Temple–Kato bounds from the top down for a hindered plane rotor

(a) A plane rotor has H = −d²/dθ² + V with V = (1/20) cos θ − (1/5) cos 2θ, on 2π-periodic functions and in units of its rotational constant. E₀ < E₁ < … are its levels among states even in θ. Starting from a crude lower bound on E₂, enclose E₁ and then E₀.
(b) As in (a), with V = (1/5) cos θ − (1/5) cos 2θ.
(c) As in (a), with V = (1/2) cos θ − (1/5) cos 2θ.

Bounds are rounded outwards (lower ones down, upper ones up), and energy variances are rounded up. Gaps and percentages come from the rounded numbers as printed.

(a) With c = cos θ ∈ [−1, 1], V = −2c²/5 + c/20 + 1/5.

Without V, level n is n². Since
  V + 1/4 = −2c²/5 + c/20 + 9/20 = (c + 1)(9/20 − 2c/5) ≥ 0
min–max gives E₂ ≥ 4 − 1/4 = 15/4.

Write η for a state's mean energy and σ² for its variance. For χ = c, (H − 1)χ = −2c³/5 + c²/20 + c/5. Averaging over the normalized measure, ⟨cⁿ⁺²⟩/⟨cⁿ⟩ = (n + 1)/(n + 2) and odd moments vanish, so ⟨c²⟩ = 1/2, ⟨c⁴⟩ = 3/8 and ⟨c⁶⟩ = 5/16. Then
  ‖χ‖² = ⟨c²⟩ = 1/2
  (χ, (H − 1)χ) = ⟨−2c⁴/5 + c³/20 + c²/5⟩ = −3/20 + 1/10 = −1/20
  ‖(H − 1)χ‖² = ⟨4c⁶/25 − c⁵/25 − 63c⁴/400 + c³/50 + c²/25⟩ = 1/20 − 189/3200 + 1/50 = 7/640
so η₁ = 1 + (−1/20)/(1/2) = 9/10 and σ₁² = (7/640)/(1/2) − (1/10)² = 19/1600. As (H − E₁)(H − 15/4) ≥ 0, E₁ ≥ 9/10 − (19/1600)/(15/4 − 9/10) = 43/48 > 0.8958.

Now E₁ ≥ 7/8 serves in Temple's inequality for the lowest level. For ψ = 1, (H − 1/5)ψ = c/20 − 2c²/5. With the same moments,
  (ψ, (H − 1/5)ψ) = ⟨−2c²/5 + c/20⟩ = −1/5
  ‖(H − 1/5)ψ‖² = ⟨4c⁴/25 − c³/25 + c²/400⟩ = 3/50 + 1/800 = 49/800
so η = 1/5 − 1/5 = 0 and σ² = 49/800 − (1/5)² = 17/800. Thus E₀ ≥ −(17/800)/(7/8) = −17/700 > −0.0243.

Since E₀ ≤ 0, also H(H − E₁) ≥ 0, and χ gives Kato's E₁ ≤ 9/10 + (19/1600)/(9/10) = 263/288 < 0.9132.

So −0.0243 ≤ E₀ ≤ 0.0000, a gap of 10% of the zero-point energy (0.244). Numerically (uncertified) E₀ ≈ −0.00644. On the same scale the lower bound misses it by 7.3%, and the upper by 2.6%. The interval 0.8958 ≤ E₁ ≤ 0.9132, around the numerical 0.90003, is 1.9% of the numerical spacing.

(b) With c = cos θ ∈ [−1, 1], V = −2c²/5 + c/5 + 1/5.

Without V, level n is n². Since
  V + 2/5 = −2c²/5 + c/5 + 3/5 = (c + 1)(3/5 − 2c/5) ≥ 0
min–max gives E₂ ≥ 4 − 2/5 = 18/5.

For χ = 1/8 + c, (H − 1)χ = −2c³/5 + 3c²/20 + 9c/40 − 1/10. Averaging over the normalized measure, ⟨cⁿ⁺²⟩/⟨cⁿ⟩ = (n + 1)/(n + 2) and odd moments vanish, so ⟨c²⟩ = 1/2, ⟨c⁴⟩ = 3/8 and ⟨c⁶⟩ = 5/16. Then
  ‖χ‖² = ⟨c² + c/4 + 1/64⟩ = 1/2 + 1/64 = 33/64
  (χ, (H − 1)χ) = ⟨−2c⁴/5 + c³/10 + 39c²/160 − 23c/320 − 1/80⟩ = −3/20 + 39/320 − 1/80 = −13/320
  ‖(H − 1)χ‖² = ⟨4c⁶/25 − 3c⁵/25 − 63c⁴/400 + 59c³/400 + 33c²/1600 − 9c/200 + 1/100⟩ = 1/20 − 189/3200 + 33/3200 + 1/100 = 9/800
so η₁ = 1 + (−13/320)/(33/64) = 152/165 and σ₁² = (9/800)/(33/64) − (13/165)² = 17/1089. As (H − E₁)(H − 18/5) ≥ 0, E₁ ≥ 152/165 − (17/1089)/(18/5 − 152/165) = 119/130 > 0.91538.

Now E₁ ≥ 9/10 serves in Temple's inequality for the lowest level. For ψ = 1 − c/4 + c²/8, Hψ = −c⁴/20 + c³/8 + 3c²/40 − c/10 − 1/20. With ⟨c⁸⟩ = 35/128 as well,
  ‖ψ‖² = ⟨c⁴/64 − c³/16 + 5c²/16 − c/2 + 1⟩ = 3/512 + 5/32 + 1 = 595/512
  (ψ, Hψ) = ⟨−c⁶/160 + 9c⁵/320 − 23c⁴/320 + 3c³/32 + 3c²/32 − 7c/80 − 1/20⟩ = −1/512 − 69/2560 + 3/64 − 1/20 = −41/1280
  ‖Hψ‖² = ⟨c⁸/400 − c⁷/80 + 13c⁶/1600 + 23c⁵/800 − 23c⁴/1600 − 11c³/400 + c²/400 + c/100 + 1/400⟩ = 7/10240 + 13/5120 − 69/12800 + 1/800 + 1/400 = 81/51200
so η = (−41/1280)/(595/512) = −82/2975 and σ² = (81/51200)/(595/512) − (82/2975)² < 0.000602. Thus E₀ ≥ −82/2975 − 0.000602/(9/10 + 82/2975) > −0.02822.

Since E₀ ≤ −82/2975, also (H + 82/2975)(H − E₁) ≥ 0, and χ gives Kato's E₁ ≤ 152/165 + (17/1089)/(152/165 + 82/2975) < 0.93767.

So −0.02822 ≤ E₀ ≤ −0.02756, a gap of 0.18% of the zero-point energy (0.372). Numerically (uncertified) E₀ ≈ −0.027712. On the same scale the lower bound misses it by 0.14%, and the upper by 0.041%. The interval 0.91538 ≤ E₁ ≤ 0.93767, around the numerical 0.918501, is 2.4% of the numerical spacing.

(c) With c = cos θ ∈ [−1, 1], V = −2c²/5 + c/2 + 1/5.

Without V, level n is n². Since
  V + 7/10 = −2c²/5 + c/2 + 9/10 = (c + 1)(9/10 − 2c/5) ≥ 0
min–max gives E₂ ≥ 4 − 7/10 = 33/10.

For χ = 1/3 + c − c²/6, (H − 1)χ = c⁴/15 − 29c³/60 − c²/6 + 11c/30 + 1/15. Averaging over the normalized measure, ⟨cⁿ⁺²⟩/⟨cⁿ⟩ = (n + 1)/(n + 2) and odd moments vanish, so ⟨c²⟩ = 1/2, ⟨c⁴⟩ = 3/8, ⟨c⁶⟩ = 5/16 and ⟨c⁸⟩ = 35/128. Then
  ‖χ‖² = ⟨c⁴/36 − c³/3 + 8c²/9 + 2c/3 + 1/9⟩ = 1/96 + 4/9 + 1/9 = 163/288
  (χ, (H − 1)χ) = ⟨−c⁶/90 + 53c⁵/360 − 13c⁴/30 − 7c³/18 + 3c²/10 + 17c/90 + 1/45⟩ = −1/288 − 13/80 + 3/20 + 1/45 = 1/160
  ‖(H − 1)χ‖² = ⟨c⁸/225 − 29c⁷/450 + 761c⁶/3600 + 21c⁵/100 − 143c⁴/450 − 14c³/75 + 101c²/900 + 11c/225 + 1/225⟩ = 7/5760 + 761/11520 − 143/1200 + 101/1800 + 1/225 = 499/57600
so η₁ = 1 + (1/160)/(163/288) = 824/815 and σ₁² = (499/57600)/(163/288) − (9/815)² < 0.0152. As (H − E₁)(H − 33/10) ≥ 0, E₁ ≥ 824/815 − 0.0152/(33/10 − 824/815) > 1.00440.

Now E₁ ≥ 1 serves in Temple's inequality for the lowest level. For ψ = 1 − c/2 + c²/6, Hψ = −c⁴/15 + 17c³/60 + c²/20 − c/10 − 2/15. With the same moments,
  ‖ψ‖² = ⟨c⁴/36 − c³/6 + 7c²/12 − c + 1⟩ = 1/96 + 7/24 + 1 = 125/96
  (ψ, Hψ) = ⟨−c⁶/90 + 29c⁵/360 − c⁴/5 + 29c³/120 + 7c²/90 − c/30 − 2/15⟩ = −1/288 − 3/40 + 7/180 − 2/15 = −83/480
  ‖Hψ‖² = ⟨c⁸/225 − 17c⁷/450 + 53c⁶/720 + c⁵/24 − 131c⁴/3600 − 77c³/900 − c²/300 + 2c/75 + 4/225⟩ = 7/5760 + 53/2304 − 131/9600 − 1/600 + 4/225 = 1537/57600
so η = (−83/480)/(125/96) = −83/625 and σ² = (1537/57600)/(125/96) − (83/625)² < 0.00286. Thus E₀ ≥ −83/625 − 0.00286/(1 + 83/625) > −0.13533.

Since E₀ ≤ −83/625, also (H + 83/625)(H − E₁) ≥ 0, and χ gives Kato's E₁ ≤ 824/815 + 0.0152/(824/815 + 83/625) < 1.02434.

So −0.13533 ≤ E₀ ≤ −0.13280, a gap of 0.45% of the zero-point energy (0.566). Numerically (uncertified) E₀ ≈ −0.133823. On the same scale the lower bound misses it by 0.27%, and the upper by 0.18%. The interval 1.00440 ≤ E₁ ≤ 1.02434, around the numerical 1.008846, is 1.7% of the numerical spacing.